Three different atoms in a one-dimensional trap

Atoms A, B and C of masses 3, 1 and 6 move on a continuous line, each in a harmonic trap with ħ = ω = 1. Pairs repel by gδ(x − x′), with g(AB) = 10, g(AC) = 2 and g(BC) = 0.5. E is the third level of odd parity of the internal motion, without the centre of mass's ½.

Bounds are rounded outwards (lower ones down, upper ones up). Gaps come from the printed numbers.

In mass-scaled coordinates this is a plane oscillator, where a pair of reduced mass μ makes a δ line of strength γ = g√μ: 10√(3/4) = 8.6603 for AB, 2√2 = 2.8284 for AC and 0.5√(6/7) = 0.46291 for BC. Each ordering fills a wedge of angle φ, with cos²φ = (3/4) × 2/3² = 1/6 (65.91°) for BAC, cos²φ = (3/4) × (6/7)/1² = 9/14 (36.70°) for ABC and cos²φ = 2 × (6/7)/6² = 1/21 (77.40°) for ACB. Free levels are 2, 2, 4, 4, 4, 4, 6, 6, …, and hard cores on all three pairs give 3 + 180°/77.40° in ACB, so 4 ≤ E ≤ 5.326.

Weinstein weakens each line by letting it act on only n Hermite modes. With G their free resolvent, each negative eigenvalue of 1/γ + G(ε) is a level lifted above ε. One mode for each line lifts this level by less than 0.01.

Rayleigh–Ritz with polynomials in each wedge's polar coordinates gives upper bounds. Gaps are relative to the shift from 4, about 0.228.
n | trial functions | lower | upper | gap | time
1 | hard cores | 4.00 | 5.33 | 583% | 80 ms
2 | 18 | 4.22 | 4.41 | 83% | 80 ms
4 | 60 | 4.22766 | 4.22786 | 0.088% | 0.11 s
8 | 126 | 4.2277023 | 4.2277080 | 0.0025% | 0.15 s
16 | 270 | 4.22770689 | 4.22770771 | 0.00036% | 0.38 s
So 4.22770689 ≤ E ≤ 4.22770771. Eight modes give 4.078 without AB (whose trial ⟨V⟩ is 0.024), 4.054 without AC (whose trial ⟨V⟩ is 0.037) and 4.051 without BC (whose trial ⟨V⟩ is 0.173).

The same methods enclose the other low levels of this symmetry.
level | free | bounds (lower at n = 8) | all cores hard
lowest | 2 | [2.597093, 2.597140] | 1 + 180°/77.40° ≈ 3.326 in ACB
second | 2 | [3.355091, 3.355155] | 1 + 180°/65.91° ≈ 3.731 in BAC
fourth | 4 | [4.54508, 4.54523] | 1 + 360°/77.40° ≈ 5.651 in ACB
fifth | 4 | [5.29122, 5.29148] | 3 + 180°/65.91° ≈ 5.731 in BAC
sixth | 4 | [5.375545, 5.375557] | 1 + 180°/36.70° ≈ 5.905 in ABC

Scaling all couplings:
g(AB), g(AC), g(BC) | lower at n = 16 | upper
1, 0.2, 0.05 | 4.0203205 | 4.0203206
5, 1, 0.25 | 4.1094012 | 4.1094015
20, 4, 1 | 4.4444678 | 4.4444706
100, 20, 5 | 5.120152 | 5.120198